Weighted clusters for the transverse-field Ising ferromagnet on the bond-decorated hexagonal close-packed lattice, J = (−1, −1), h = 2.5

Spins 1/2 with Pauli matrices X, Y, Z sit on the infinite hexagonal close-packed lattice with an extra site on every bond. Its 3D cell has 14 sites (A1, A2, B1 to B6, C1 to C6), and B3(0,1,0) is B3 shifted by (0,1,0) cells. Each cell's 24 bonds form two symmetry classes:
class 1, J₁ = −1: A1–B3, A1–B3(0,1,0), A1–B4, A1–B4(1,1,0), A1–B6, A1–B6(−1,0,0), A2–B1, A2–B1(−1,0,0), A2–B2, A2–B2(1,1,0), A2–B5, A2–B5(0,−1,0) (making sheets)
class 2, J₂ = −1: A1–C1, A1–C2, A1–C3, A1–C4, A1–C5, A1–C6(−1,0,0), A2–C1(0,−1,1), A2–C2, A2–C3(1,0,1), A2–C4(0,−1,0), A2–C5(0,0,1), A2–C6 (making a connected net)
H = Σ J ZᵢZⱼ − h Σ Xᵢ counts each bond once, with h = 2.5. Bound the ground-state energy per site, e.

Bounds are rounded outwards (lower ones down, upper ones up). Gaps and percentages come from the printed numbers.

Let z₁, z₂ be the means of ⟨ZZ⟩ over each class and x(A), x(B), x(C) those of ⟨X⟩ over each letter's sites. Then e = −(6/7)z₁ − (6/7)z₂ − (5/14)x(A) − (15/14)x(B) − (15/14)x(C). A site's X term anticommutes with its half of its bonds, of norm 6 at an A site, 1 at a B site and 1 at a C site. Their squares add, so e ≥ −(1/7)√(2.5² + 6²) − (3/7)√(2.5² + 1²) − (3/7)√(2.5² + 1²) ≥ −3.2365.

Any state bounds e from above. These repeat a unit along the given cell vectors, perhaps with commuting or disjoint gates on top, so that interval arithmetic can evaluate them on the infinite lattice.
optimized unit | repeated by | e ≤
14 unentangled spins | (1,0,0) (0,1,0) (0,0,1) | −2.8031
14 spins with 24 commuting gates exp(−iθSᶻSᶻ), one a bond, in local axes | (1,0,0) (0,1,0) (0,0,1) | −2.8099
one 15-site and one 13-site cluster | (1,2,0) (1,0,0) (0,0,1) | −2.8068
one 15-site and one 13-site cluster joined by four 4-site gates | (1,2,0) (1,1,−1) (1,0,0) | −2.8090

For Anderson's cluster bound, spread one cell's total couplings, −12 for z₁, −12 for z₂, −5 for x(A), −15 for x(B) and −15 for x(C), over the matching terms in a cluster, to make an operator W. Averaged over its symmetry copies, ⟨W⟩ = 14e in the ground state, so e ≥ λ/14 for its lowest eigenvalue λ. The weights can be tuned, and other terms added with weights that cancel over equivalent places, since neither changes that average. These are five of 38 clusters tried with tuned weights, each the best trade-off of bound and simplicity in its size range, except IV, picked as a weaker contrast:
I, a hexagon: A1, B6, A1(1,0,0), C6, A2, C2
II, an octagon: A1, B4, A1(−1,−1,0), C2(−1,−1,0), A2(−1,−1,0), B2, A2, C2
III, a hexagon with five of its 30 neighbours: A1, B6, A1(1,0,0), C6, A2, C2, C4(0,−1,0), B3, B4(1,0,0), C2(1,0,0), C6(−1,0,0)
IV, C1 with its two neighbours and eight further sites: C1, A1, A2(0,1,−1), C3, C5, C5(0,1,0), C3(1,1,0), B3(0,1,0), B5(0,0,−1), B2(0,1,−1), B4(1,1,0)
V, A1 with its twelve neighbours: A1, B3, B4, B6, B3(0,1,0), B6(−1,0,0), B4(1,1,0), C1, C2, C3, C4, C5, C6(−1,0,0)

The table has certified lower bounds on e, with the number of free weights in brackets. The gap is from a row's best bound to the best trial state's energy, relative to that energy's magnitude, 2.8099.
cluster | sites | bonds by class | equal weights | tuned weights | added pair terms | added three-site terms | gap | seconds
I | 6 | 2+4 | −2.8619 | −2.8592 (2) | −2.8592 (4) | −2.8592 (6) | 1.8% | 0.2
II | 8 | 4+4 | −2.8512 | none free | none free | none free | 1.5% | <0.1
III | 11 | 4+7 | −2.8902 | −2.8411 (8) | −2.8376 (43) | not run | 0.99% | 4
IV | 11 | 4+6 | −2.8885 | −2.8613 (2) | −2.8542 (10) | −2.8541 (35) | 1.6% | 3
V | 13 | 6+6 | −2.8343 | none free | none free | not run | 0.87% | 3

Number the sites of III from 1 to 11. Each row's terms share its weight evenly.
for | terms | equal weight | mean in a ground state of that W | tuned weight
z₁ | 1–2, 2–3 | −6 | 0.610 | −10.3
z₁ | 1–8, 3–9 | −6 | 0.459 | −1.7
z₂ | 1–6, 3–4 | −24/7 | 0.546 | −5.7
z₂ | 1–11, 3–10 | −24/7 | 0.419 | −1.7
z₂ | 4–5, 5–6 | −24/7 | 0.523 | −4.5
z₂ | 5–7 | −12/7 | 0.395 | −0.1
x(A) | 1, 3 | −10/3 | 0.534 | −4.2
x(A) | 5 | −5/3 | 0.676 | −0.8
x(B) | 2 | −5 | 0.730 | −13.3
x(B) | 8, 9 | −10 | 0.886 | −1.7
x(C) | 4, 6 | −6 | 0.780 | −13.3
x(C) | 7 | −3 | 0.915 | 0
x(C) | 10, 11 | −6 | 0.904 | −1.7
Equal weights let x(B) be 0.730 on site 2 but 0.886 on the equivalent site 8. Tuning gives these two terms the weights −13 and −0.85, and both means become 0.834 in a mixture of the tuned W's lowest states. With these rounded weights, interval Cholesky factorization proves W ≥ −39.7767, so e ≥ −2.8412. The table's −2.8411 comes from a separate certificate, with the weights tuned to seven decimals.

The best lower bound is the table's entry for V with equal weights, whose certificate isn't printed. So −2.8343 ≤ e ≤ −2.8099, which is 0.0068 to 0.0312 below the unentangled state's −2.8031. Quantum Monte Carlo on 2016 sites at temperature 1/10 gives an uncertified −2.8119 ± 0.0006, 92% of the way from the lower bound to the upper.
uncertified mean | optimum of cluster V | best trial state | difference × coefficient in e
z₁ | 0.5003 | 0.5567 | −0.0483
z₂ | 0.5003 | 0.5566 | −0.0483
x(A) | 0.4488 | 0.3643 | 0.0302
x(B) | 0.8476 | 0.8052 | 0.0454
x(C) | 0.8476 | 0.8053 | 0.0453
The last column adds up to 0.0243, which differs from cluster V's gap of 0.0244 owing to rounding.

Retuning cluster III, without added terms, at other values of h gives these bounds, beside some of its uncertified means:
h | e ≥ | x(A) | x(B) | x(C)
1 | −1.9239 | 0.10 | 0.45 | 0.45
1.5 | −2.1630 | 0.19 | 0.61 | 0.61
2 | −2.4714 | 0.34 | 0.74 | 0.74
3 | −3.2605 | 0.73 | 0.90 | 0.90
3.5 | −3.7108 | 0.83 | 0.93 | 0.94
4.5 | −4.6546 | 0.92 | 0.97 | 0.97
Used as a trial state at another h, the original ground state has energy e + (−(1/7)x(A) − (3/7)x(B) − (3/7)x(C))(h − 2.5), which can't be below that row's bound. Since e ≤ −2.8099, h = 3.5 gives (1/7)x(A) + (3/7)x(B) + (3/7)x(C) ≤ (−3.7108 + 2.8099)/(−1) ≤ 0.901 and h = 2 gives (1/7)x(A) + (3/7)x(B) + (3/7)x(C) ≥ (−2.4714 + 2.8099)/0.5 ≥ 0.677.